TM gap above band 1 of a square photonic crystal of round rods, with plane group p4mm

Light in the plane of an infinite crystal obeys −∇²E = (2πν)² εE, for the field perpendicular to the plane, where ν is 1 over the vacuum wavelength. The cell is spanned by perpendicular vectors of length 1. With centres in fractional coordinates, ε = 12 in a disc of radius 0.17 centred at (0, 0); ε = 12 in a disc of radius 0.08 centred at (1/2, 1/2); and ε = 1 elsewhere. Bound max ν₁(k) and min ν₂(k) over the Brillouin zone.

Bounds, including that on |k|, are rounded outwards (lower ones down, upper ones up). So are the percentages that bound gap/midgap, which come from the printed bounds on ν.

Wave vectors are listed in the reciprocal basis, so exp(2πi G·r) is periodic for integers G = (h, j), and |G|² = h² + j². The discs fill f = π×0.17² ≈ 0.09079 and π×0.08² ≈ 0.02011 of the cell. So ε has mean 2.220 and Fourier coefficients 11 × Σ f F S, where F = 2J₁(x)/x at x = 2π|G| × radius, and S is the mean of exp(−2πi G·r) over the centres. These are the first few, with each entry calculated from unrounded values:

G | G² | x | F | S | coefficient
(1, 0) | 1 | 1.07, 0.50 | 0.864, 0.969 | 1, −1 | 0.649
(1, 1) | 2 | 1.51, 0.71 | 0.741, 0.938 | 1, 1 | 0.947
(2, 0) | 4 | 2.14, 1.01 | 0.528, 0.879 | 1, 1 | 0.722
(2, 1) | 5 | 2.39, 1.12 | 0.438, 0.850 | 1, −1 | 0.249
(2, 2) | 8 | 3.02, 1.42 | 0.219, 0.768 | 1, 1 | 0.389
(3, 0) | 9 | 3.20, 1.51 | 0.162, 0.741 | 1, −1 | −0.002
(3, 1) | 10 | 3.38, 1.59 | 0.112, 0.716 | 1, 1 | 0.270

Write [g] for a function's matrix in the kept plane waves. Ritz's method, with [ε], gives upper bounds. By Cauchy–Schwarz, multiplication by a positive g is at least the operator that is [1/g]⁻¹ on those waves and 0 on the rest. Apply that to g = c − ε, with a constant c > 12. The omitted waves then decouple and see ε = c. So replacing [ε] by c − [1/g]⁻¹ gives lower bounds, so long as each omitted wave has |k + G|² ≥ cν².

For example, at k = (1/2, 0) keep the two waves with |k + G|² = 0.25, the next having 1.25. The better standing wave puts 0.1109 + 0.0590 of its square in the discs, so its Ritz value is ν² ≈ 0.25/(0.1699×12 + 0.8301×1), and ν₁ ≤ 0.296. For ν = 0.239, c ≈ 21.88, and the replacement's larger eigenvalue is c − 1/(0.1699×0.10121 + 0.8301×0.047893) ≈ 4.321, at most |k|²/ν² ≈ 4.377. So ν₁ ≥ 0.239 there.

Symmetry and time reversal leave 1/8 of the zone, a triangle with corners Γ = (0, 0), X = (1/2, 0) and M = (1/2, 1/2). There |k| ≤ 0.7072, so c = (least omitted |G| − 0.7072)²/0.51², rounded down, serves up to ν = 0.51. Where a coarse search puts the edges:

waves | next G² | c | ν₁ at M | ν₂ at X | time
13 | 5 | 8.98 | ≤ 0.317, no lower bound | ≤ 0.390, no lower bound | 4 ms
45 | 16 | 41.6 | [0.3032, 0.3077] | [0.370, 0.382] | 10 ms
137 | 45 | 138 | [0.30668, 0.30735] | [0.3784, 0.3797] | 40 ms
349 | 113 | 378 | [0.30715, 0.30731] | [0.37923, 0.37953] | 0.3 s

With 349 waves, the symmetry points and corners have:

k | vacuum ν² | ν₁ | ν₂
Γ | 0, 1 (×4) | [0.000, 0.001] | [0.457, 0.459]
X | 1/4 (×2) | [0.265, 0.266] | [0.379, 0.380]
M | 1/2 (×4) | [0.307, 0.308] | [0.471, 0.473]

The quadratic form is convex in k. So on a triangle, the top Ritz value in the centre's lowest state is greatest at a corner, and bounds ν₁ from above. Five triangles give ν₁ ≤ 0.3153:

corners | its ν there
Γ, X, (1/4, 1/4) | 0.0505, 0.3153, 0.2255
(1/4, 1/4), X, (1/2, 1/4) | 0.2419, 0.2790, 0.3026
(1/4, 1/4), (1/2, 1/4), (3/8, 3/8) | 0.2397, 0.3023, 0.2938
(3/8, 3/8), (1/2, 1/4), (1/2, 3/8) | 0.2961, 0.2898, 0.3040
(3/8, 3/8), (1/2, 3/8), M | 0.2984, 0.3030, 0.3140

For ν₂, take the lower-bound form, replace it by its tangent in k at the centre, and add a large penalty, of rank one, on its own lowest state there. The least eigenvalue is then at most ν₂², and concave in k, so it's least at a corner. Five triangles give ν₂ ≥ 0.3472:

corners | its ν there
Γ, (1/4, 0), (1/4, 1/4) | 0.4461, 0.4267, 0.4163
(1/4, 0), (3/8, 1/8), (1/4, 1/4) | 0.4242, 0.4019, 0.4247
(1/4, 0), X, (3/8, 1/8) | 0.4194, 0.3511, 0.4036
(1/4, 1/4), X, (1/2, 1/4) | 0.4082, 0.3472, 0.3996
(1/4, 1/4), (1/2, 1/4), M | 0.3942, 0.4046, 0.4553

Now bisect the worst cell repeatedly, each half keeping its parent's bound if that is better.

triangles | max ν₁ ≤ | min ν₂ ≥ | gap/midgap ≥ | time
1 + 1 | 0.4075 | 0.3215 | not proved | 79 ms
5 + 5 | 0.3153 | 0.3472 | 9.6% | 0.4 s
20 + 20 | 0.3074 | 0.3789 | 20.8% | 1.7 s
20 + 80 | 0.3074 | 0.3792 | 20.9% | 7.5 s

So 0.3074 < ν < 0.3792 has no TM mode. Conversely ν₁ ≥ 0.30715 at M and ν₂ ≤ 0.37953 at X, which encloses both edges and limits the ratio to 21.1%. Before rounding, the cutoff's uncertainty in those two levels makes up nearly all of the enclosures' combined width. Those two Ritz states hold 91% and 53% of their electric energy where ε = 12.

TE modes fill this gap: band 1 runs from 0 at Γ to above 0.509 at M.

With 145 waves and other sizes:

radius | max ν₁ | min ν₂
0.155, 0.065 | [0.323, 0.325] | [0.408, 0.411]
0.165, 0.075 | [0.311, 0.313] | [0.388, 0.390]
0.175, 0.085 | [0.301, 0.303] | [0.368, 0.370]
0.185, 0.095 | [0.292, 0.294] | [0.349, 0.351]

Raising ε anywhere lowers every frequency, so 0.325 < ν < 0.349 stays free of TM modes even if each radius errs independently by up to 0.015.